Ising model on the bcc lattice, with J₁, J₂, J₃ and J₅

The infinite bcc lattice consists of the integer points (x, y, z) with all three coordinates even or all odd, with metric R² = x² + y² + z². Each site has a spin σ = ±1, and H = Σ J σᵢσⱼ, counting each pair once, with couplings labelled by symmetry class.

class | R² | example | pairs per site
1 | 3 | (0,0,0) to (1,1,1) | 4
2 | 4 | (0,0,0) to (2,0,0) | 3
3 | 8 | (0,0,0) to (2,2,0) | 6
5 | 12 | (0,0,0) to (2,2,2) | 4

Bound the ground-state energy per site, E₀, for (J₁, J₂, J₃, J₅) = (3, 1, 1, 2), (−10, 1, 4, 1), (4, 1, 1, 1), (−2, 1, 1, −1), (4, 1, −1, 1), (−20, 14, 5, 4) and (−3, 1, 1, 1).

With spatial averages C = ⟨σᵢσⱼ⟩, the energy per site is E = 4J₁C₁ + 3J₂C₂ + 6J₃C₃ + 4J₅C₅. An inequality that holds in every state of a small cluster can be averaged over all the cluster's symmetry images. That makes it a linear constraint on these moments in any configuration, periodic or not. Below, a, b, c, … are the values on a cluster's sites, in order, and brackets give the classes of their pairs. Each step adds a constraint that the last optimum violates, and minimizes E again. The steps were picked from a wider search, with the final certificate known.

For (3, 1, 1, 2), E = 12C₁ + 3C₂ + 6C₃ + 8C₅. Term by term, E ≥ −29 at the moments (C₁, C₂, C₃, C₅) = (−1, −1, −1, −1).
On the straight row a (0,0,0), b (1,1,1), c (2,2,2) [ab, bc in class 1; ac in 5], ⟨(a+b+c)²⟩ = 3 + 4C₁ + 2C₅ ≥ 1, as the sum is odd, so L₁ = 1 + 2C₁ + C₅ ≥ 0. It was −2 at the last optimum; now linear programming gives E ≥ −17 at (0, −1, −1, −1).
On the equilateral triangle a (2,0,0), b (0,2,0), c (0,0,2) [all pairs in class 3], (a+b+c)² ≥ 1 gives L₂ = 1 + 3C₃ ≥ 0. It was −2; now E ≥ −13 at (0, −1, −1/3, −1).
On (0,0,0), (2,2,0), (0,0,2) [ac in 2; ab in 3; bc in 5], (a+b+c)² ≥ 1 gives L₃ = 1 + C₂ + C₃ + C₅ ≥ 0. It was −4/3; now E ≥ −31/3 at (−2/3, −1, −1/3, 1/3).
On (0,0,0), (2,0,0), (0,2,0) [ab, ac in 2; bc in 3], (a+b+c)² ≥ 1 gives L₄ = 1 + 2C₂ + C₃ ≥ 0. It was −4/3; now E ≥ −29/3 at (−1/3, −1/3, −1/3, −1/3).
On a (0,0,0), b (0,2,0), c (2,2,0), d (0,0,2), e (2,0,2) [ab, ad, bc, de in 2; ac, ae, bd, ce in 3; be, cd in 5], ⟨(a+b+c+d+e)²⟩ = 5 + 8C₂ + 8C₃ + 4C₅ ≥ 1, so L₅ = 1 + 2C₂ + 2C₃ + C₅ ≥ 0. It was −2/3; now E ≥ −9 at (0, 1/3, −1/3, −1).
The certificate is E + 9 = 6L₁ + L₂ + (3/2)L₅ + (1/2)(1 + C₅), in which no term is negative. From above, a search of periodic cells suggests σ = −1 only where z ≡ 0, 1 mod 4 (4-site cell, B11 order). Per cell 8 of 16, 4 of 12, 16 of 24 and 16 of 16 pairs are antiparallel, which matches the optimum, so E₀ = −9.
Relative to the ordering energy (a uniformly random configuration’s energy minus this one’s), 9, the gap went 222%, 89%, 44%, 15%, 7.4%, 0, and dropping one constraint reopens it to 133% (L₁), 22% (L₂) or 7.4% (L₅). For general couplings the multipliers are 2J₁ on L₁, 2J₃ − J₂ on L₂, 3J₂/2 on L₅ and (8J₅ − 4J₁ − 3J₂)/2 on (1 + C₅). Varying J₂ alone, the proof holds for 0 ≤ J₂ ≤ 4/3.

For (−10, 1, 4, 1), E = −40C₁ + 3C₂ + 24C₃ + 4C₅. With L₁ to L₅, E ≥ −51 at (1, 1/3, −1/3, −1).
On (0,0,0), (2,2,0), (1,1,1) [ac, bc in 1; ab in 3], (a+b−c)² ≥ 1 gives L₆ = 1 − 2C₁ + C₃ ≥ 0. It was −4/3; now E ≥ −73/3 at (1/3, 1/3, −1/3, −1).
On the sites of L₁, (a−b+c)² ≥ 1 gives L₇ = 1 − 2C₁ + C₅ ≥ 0. It was −2/3; now E ≥ −68/3 at (1/3, 0, −1/3, −1/3).
On the centred tetrahedron a (0,0,0), b (2,2,0), c (1,1,1), d (2,0,2), e (0,2,2) [ac, bc, cd, ce in 1; ab, ad, ae, bd, be, de in 3], ⟨(a+b−c+d+e)²⟩ = 5 − 8C₁ + 12C₃ ≥ 1, so L₈ = 1 − 2C₁ + 3C₃ ≥ 0. It was −2/3; now E ≥ −43/2 at (1/2, −1/2, 0, 0).
On (0,0,0), (2,0,0), (1,1,1) [ac, bc in 1; ab in 2], (a+b−c)² ≥ 1 gives L₉ = 1 − 2C₁ + C₂ ≥ 0. It was −1/2; now E ≥ −20 at (1/2, 0, 0, 0).
On a (1,1,−1), b (0,0,0), c (2,0,0), d (0,2,0), e (1,1,1) [ab, ac, ad, be, ce, de in 1; ae, bc, bd in 2; cd in 3], ⟨(b+c+d−a−e)²⟩ = 5 − 12C₁ + 6C₂ + 2C₃ ≥ 1, so L₁₀ = 2 − 6C₁ + 3C₂ + C₃ ≥ 0. It was −1; now E ≥ −19 at (1/2, 1/3, 0, 0).
The certificate is E + 19 = 8L₆ + 4L₇ + 5L₈ + L₁₀. Take σ = −1 only where x − z ≡ 0, 2 mod 8 (4-site cell). Per cell 4 of 16, 4 of 12, 12 of 24 and 8 of 16 pairs are antiparallel, which matches the optimum, so E₀ = −19.
Relative to the ordering energy, 19, the gap went 168%, 28%, 19%, 13%, 5.3%, 0, and dropping one constraint reopens it to 21% (L₆), 21% (L₇), 18% (L₈) or 5.3% (L₁₀). As C₂ = 1/3 − (4/3)L₆ + (1/3)L₈ + (1/3)L₁₀, any configuration within ε of E₀ has 1/3 − (1/6)ε ≤ C₂ ≤ 1/3 + (1/3)ε.

For (4, 1, 1, 1), E = 16C₁ + 3C₂ + 6C₃ + 4C₅. With L₁ to L₁₀, E ≥ −15 at (−1, −1/3, −1/3, 1).
On the sites of L₆, (a+b+c)² ≥ 1 gives L₁₁ = 1 + 2C₁ + C₃ ≥ 0. It was −4/3; now E ≥ −19/2 at (−1/2, −1/2, 0, 0).
On the sites of L₉, (a+b+c)² ≥ 1 gives L₁₂ = 1 + 2C₁ + C₂ ≥ 0. It was −1/2; now E ≥ −9 at (−2/5, −1/5, −1/5, −1/5).
On a (0,0,0), b (2,0,0), c (0,2,0), d (1,1,1), e (0,0,2), f (2,2,2) [ad, bd, cd, de, df in 1; ab, ac, ae in 2; bc, be, bf, ce, cf, ef in 3; af in 5], ⟨(a+b+c+2d+e+f)²⟩ = 9 + 20C₁ + 6C₂ + 12C₃ + 2C₅ ≥ 1, so L₁₃ = 4 + 10C₁ + 3C₂ + 6C₃ + C₅ ≥ 0. It was −2; now E ≥ −7 at (−3/5, 1/5, 1/5, 1/5).
The certificate is E + 7 = 3L₁ + L₁₃. Take σ = −1 only where 3x − z ≡ 0, 2 mod 8 (4-site cell). Per cell 12 of 16, 4 of 12, 12 of 24 and 8 of 16 pairs are antiparallel, and the moments are (−1/2, 1/3, 0, 0), so E₀ = −7.
Relative to the ordering energy, 7, the gap went 114%, 36%, 29%, 0, and dropping one constraint reopens it to 64% (L₁) or 29% (L₁₃). The simpler choice of σ = −1 only where x ≡ 0 mod 2 (2-site cell, B2 order) has moments (−1, 1, 1, 1), so the certificate's nonzero term is L₁₃ = 4, and it lies 4 above the lower bound.

For (−2, 1, 1, −1), E = −8C₁ + 3C₂ + 6C₃ − 4C₅. With L₁ to L₁₃, E ≥ −143/19 at (2/19, −7/19, −5/19, 1).
On a (0,0,0), b (2,0,0), c (0,2,0), d (2,2,0), e (1,1,1) [ae, be, ce, de in 1; ab, ac, bd, cd in 2; ad, bc in 3], ⟨(a+b+c+d−e)²⟩ = 5 − 8C₁ + 8C₂ + 4C₃ ≥ 1, so L₁₄ = 1 − 2C₁ + 2C₂ + C₃ ≥ 0. It was −4/19; now E ≥ −37/5 at (1/5, −1/5, −1/5, 1).
On a (0,0,0), b (2,0,0), c (0,2,0), d (2,2,0), e (1,−1,1), f (−1,1,1), g (1,1,1), k (0,0,2) [ae, af, ag, be, bg, cf, cg, dg, ek, fk, gk in 1; ab, ac, ak, bd, cd, eg, fg in 2; ad, bc, bk, ck, ef in 3; bf, ce, de, df in a further class 4, with R² = 11; dk in 5], ⟨(a+b+c−d−e−f−g+2k)²⟩ = 11 − 24C₁ + 8C₂ + 10C₃ − 4C₅ ≥ 1, so L₁₅ = 5 − 12C₁ + 4C₂ + 5C₃ − 2C₅ ≥ 0. It was −6/5; now E ≥ −7 at (0, −1/3, −1/3, 1).
The certificate is E + 7 = (1/2)L₄ + L₈ + (1/2)L₁₅ + 3(1 − C₅). Take σ = −1 only where x − z ≡ 0 mod 4 (2-site cell). Per cell 4 of 8, 4 of 6, 8 of 12 and 0 of 8 pairs are antiparallel, which matches the optimum, so E₀ = −7.
Relative to the ordering energy, 7, the gap went 7.5%, 5.7%, 0, and dropping one constraint reopens it to 5.7% (L₁₅). Dropping just L₄ or L₈ costs nothing. For general couplings the multipliers are (8J₁ + 13J₂ + 8J₃)/10 on L₄, (2J₁ − 3J₂ + 12J₃)/5 on L₈, (J₂ − 4J₁ − 4J₃)/10 on L₁₅ and (4J₁ − J₂ + 4J₃ − 20J₅)/5 on (1 − C₅). Varying J₃ alone, the proof holds for 7/12 ≤ J₃ ≤ 9/4.

For (4, 1, −1, 1), E = 16C₁ + 3C₂ − 6C₃ + 4C₅. With L₁ to L₁₅, E ≥ −15 at (−1, 1, 1, 1).
The certificate is E + 15 = 4L₁ + 3L₁₂ + 2(1 + C₁) + 6(1 − C₃). Take σ = −1 only where x ≡ 0 mod 2 (2-site cell, B2 order). Per cell 8 of 8, 0 of 6, 0 of 12 and 0 of 8 pairs are antiparallel, which matches the optimum, so E₀ = −15.
Relative to the ordering energy, 15, dropping one constraint reopens the gap to 53% (L₁) or 27% (L₁₂). The simpler choice of σ = +1 everywhere has moments (1, 1, 1, 1), so the certificate's nonzero terms are L₁ = 4, L₁₂ = 4 and 1 + C₁ = 2, and it lies 4·4 + 3·4 + 2·2 = 32 above the lower bound.

For (−20, 14, 5, 4), E = −80C₁ + 42C₂ + 30C₃ + 16C₅. With L₁ to L₁₅, E ≥ −1156/31 at (8/31, −3/31, −5/31, −15/31).
On a (0,0,−2), b (2,0,−2), c (1,−1,−1), d (1,1,−1), e (0,−2,0), f (2,−2,0), g (−2,0,0), k (0,0,0), l (2,0,0), m (4,0,0), o (0,2,0), p (2,2,0), r (1,−1,1), s (1,1,1), t (0,0,2), u (2,0,2), add these lines, whose means follow the arrows:
  −2(ac + ad + bc + bd + ce + cf + do + dp + er + fr + os + ps + rt + ru + st + su) − 8(ck + cl + dk + dl + kr + ks + lr + ls) → −96C₁
  8(cd + cr + ds + kl + rs) + 2(ab + ak + bl + ef + ek + fl + ko + kt + lp + lu + op + tu) − 4(gk + lm) → 56C₂
  8(cs + dr) + 2(ae + al + ao + bf + bk + bp + el + et + fk + fu + kp + ku + lo + lt + ot + pu) − (ag + bm + eg + fm + go + gt + mp + mu) → 40C₃
  2(af + ap + be + bo + eu + ft + ou + pt) → 16C₅
  4(cg + cm + dg + dm + gr + gs + mr + ms) − 2(ar + as + br + bs + co + cp + ct + cu + de + df + dt + du + es + fs + or + pr) → 0, in class 4
  2(at + bu + eo + fp) − 4(gl + km) → 0, in a further class 6, with R² = 16
  2(au + bt + ep + fo) − (am + bg + em + fg + gp + gu + mo + mt) → 0, in a further class 8, with R² = 20
Over 2¹⁶ states the least sum is −32, so L₁₆ = 4 − 12C₁ + 7C₂ + 5C₃ + 2C₅ ≥ 0. It was −48/31; now E ≥ −28 at (16/35, 9/35, −1/35, −3/35).
The certificate is E + 28 = 4L₇ + 6L₁₆. Take σ = −1 only where x + y + z ≡ 0, 1 mod 4 (4-site cell, B32 order). Per cell 8 of 16, 12 of 12, 0 of 24 and 16 of 16 pairs are antiparallel, and the moments are (0, −1, 1, −1), so E₀ = −28.
Relative to the ordering energy, 28, the gap went 33%, 0, and dropping one constraint reopens it to 21% (L₇) or 33% (L₁₆). The simpler choice of σ = −1 only where x − z ≡ 0 mod 4 (2-site cell) has moments (0, −1/3, −1/3, 1), so the certificate's nonzero terms are L₇ = 2 and L₁₆ = 2, and it lies 4·2 + 6·2 = 20 above the lower bound.

For (−3, 1, 1, 1), E = −12C₁ + 3C₂ + 6C₃ + 4C₅. With L₁ to L₁₆, E ≥ −285/49 at (8/49, 3/49, −11/49, −33/49).
On a (0,0,0), b (2,2,0), c (1,1,1), d (0,0,2), e (2,2,2) [ac, bc, cd, ce in 1; ad, be in 2; ab, de in 3; ae, bd in 5], ⟨(a+b−c+d+e)²⟩ = 5 − 8C₁ + 4C₂ + 4C₃ + 4C₅ ≥ 1, so L₁₇ = 1 − 2C₁ + C₂ + C₃ + C₅ ≥ 0. It was −8/49; now E ≥ −39/7 at (2/7, 1/7, −1/7, −3/7).
On a cluster of 19 sites, optimized weights (not listed), checked on all 2¹⁹ states, give L₁₈ = 26 − 72C₁ + 47C₂ + 40C₃ + 19C₅ ≥ 0. It was −12/7; now E ≥ −159/29 at (7/29, 5/29, −5/29, −15/29).
The certificate is E + 159/29 = (71/29)L₇ + (65/58)L₈ + (33/58)L₁₇ + (3/58)L₁₈. Take σ = −1 only at (−2,0,0), (0,0,0), (2,0,0), (−2,2,0), (0,2,0), (2,2,0), (1,3,1), (0,0,4), (2,0,4), (0,2,4), (0,0,6), (0,0,8), with periods (0,4,0), (5,1,1), (1,1,5) (24-site cell). Per cell 40 of 96, 28 of 72, 88 of 144 and 80 of 96 pairs are antiparallel, and the moments are (1/6, 2/9, −2/9, −2/3), so −159/29 ≤ E₀ ≤ −16/3. The gap, (3/58)·(26/9) = 13/87, comes from L₁₈ = 26/9. The search did not close it.
Relative to the ordering energy, 16/3, the gap went 9.1%, 4.5%, 2.8%, and dropping one constraint widens it to 31% (L₇), 16% (L₈), 4.0% (L₁₇) or 4.5% (L₁₈). The simpler choice of σ = −1 only where x − z ≡ 0, 2 mod 8 (4-site cell) has moments (1/2, 1/3, 0, 0), so the certificate's nonzero terms are L₁₇ = 1/3 and L₁₈ = 17/3, and it lies (33/58)·(1/3) + (3/58)·(17/3) = 14/29 above the lower bound.

The searches whose results were kept took 4 s.